Effective mass along ∇z from the ground state's density, in a body-centred tetragonal lattice with space group I4₁22

In the infinite continuum, H = −∇² + (∇²√ρ)/√ρ has ground state √ρ, where

ρ = 1 + 0.4 C₁ − 0.3 C₂
C₁ = cos x cos z + cos x sin z + cos y cos z − cos y sin z
C₂ = sin x sin y

The coordinates are the phases of the reciprocal basis vectors, in which ∇² = ∂x² + ∂y² + 0.75∂z². For small k along ∇z the lowest band is φ|k|². Bound φ = m/m*, which is also a mean-field condensate's superfluid fraction at this density.

Bounds are rounded outwards (lower ones down, upper ones up). Percentages come from the printed numbers.

For periodic u, the state √ρ exp(iκ(z + u)) has energy κ²J, where J = ⟨ρ|∇(z + u)|²⟩ is a mean over the cell. The best u is exact to order κ², so φ = min J/0.75. Subdividing the cell proves 0.19 ≤ ρ ≤ 1.81, so φ ≥ 0.19. By Cauchy–Schwarz, any conserved current also gives a lower bound. A uniform one gives φ ≥ 1/⟨1/ρ⟩ ≥ 0.77, and straight streamlines (Leggett) the mean of each line's harmonic mean, φ ≥ 0.81. At fixed z, ρ averages to 1, so no u(z) improves on φ ≤ 1.

Any u has a residual r = ∇·ρ∇(z + u), and correcting it would lower J by exactly ⟨r (−∇·ρ∇)⁻¹ r⟩. Replacing ρ there by its extremes puts the minimum between J − R/0.19 and J − R/1.81, where R = ⟨r (−∇²)⁻¹ r⟩. These five waves are needed, with −∇²f = tf:

wave | t | mean square
f₁ = cos x cos z − cos x sin z − cos y cos z − cos y sin z | 1.75 | 1
f₂ = cos x cos y sin 2z | 5 | 1/8
f₃ = cos(2x + y) cos z + cos(2x − y) sin z − cos(x + 2y) cos z + cos(x − 2y) sin z | 5.75 | 1
f₄ = cos(2x + y) sin z + cos(2x − y) cos z + cos(x + 2y) sin z − cos(x − 2y) cos z | 5.75 | 1
f₅ = cos 2x cos 2z − cos 2y cos 2z | 7 | 1/2

∇z·∇C₁ = 0.75 f₁ and ∇z·∇C₂ = 0. So u = 0 has r = 0.3 f₁ and R = 0.3²×1/1.75 ≈ 0.05143, giving 0.639 ≤ φ ≤ 0.963, which gains nothing from below. Next vary u in f₁.

−∇·(C₁∇f₁) = −5 f₂ + (7/4) f₅
−∇·(C₂∇f₁) = −(11/16) f₃ + (11/16) f₄

With coefficient c₁, J = 0.75 − 0.6 c₁ + 1.75 c₁². Near its minimum, u = 0.17 f₁ has J ≈ 0.6986 and
r = 0.0025 f₁ + 0.34 f₂ − 0.0350625 f₃ + 0.0350625 f₄ − 0.119 f₅.
Then R ≈ 0.00433 (its largest parts being 67% from f₂, 23% from f₅ and 4.9% from f₄), so 0.901 ≤ φ ≤ 0.929. The best u has the symmetry of ∇z·∇ρ, and all such waves up to a cutoff give:

symmetrized waves in u | J/0.75 ≤ | φ ≥ | φ ≤ | width/(1 − φ) | time
1 with t ≤ 1.75 | 0.932 | 0.900 | 0.929 | 38% | 0.9 ms
4 with t ≤ 5.75 | 0.9266 | 0.9157 | 0.9254 | 13% | 0.9 ms
9 with t ≤ 11 | 0.9248 | 0.9215 | 0.9244 | 3.8% | 0.8 ms
21 with t ≤ 17.75 | 0.92404 | 0.92357 | 0.92399 | 0.55% | 1 ms
47 with t ≤ 29.75 | 0.923930 | 0.923864 | 0.923923 | 0.078% | 1 ms
104 with t ≤ 49.75 | 0.9239122 | 0.9239093 | 0.9239119 | 0.0034% | 2 ms
230 with t ≤ 84 | 0.92391141 | 0.92391130 | 0.92391140 | 0.00013% | 6 ms

So 1.08235486 ≤ m*/m ≤ 1.08235499. Second order in ρ − 1 gives 1 − 0.05143/0.75, which is provably too high, by about 9.9% of 1 − φ. Along ∇x, φ lies in [0.9370, 0.9371], so that direction is lighter.

Changing the modulation gives:

ρ | second order | certified φ
1 + 0.2 C₁ − 0.15 C₂ | 0.9829 | [0.9824, 0.9825]
1 − 0.3 C₂ | 1 | 1
1 + 0.4 C₁ | 0.9314 | [0.9248, 0.9249]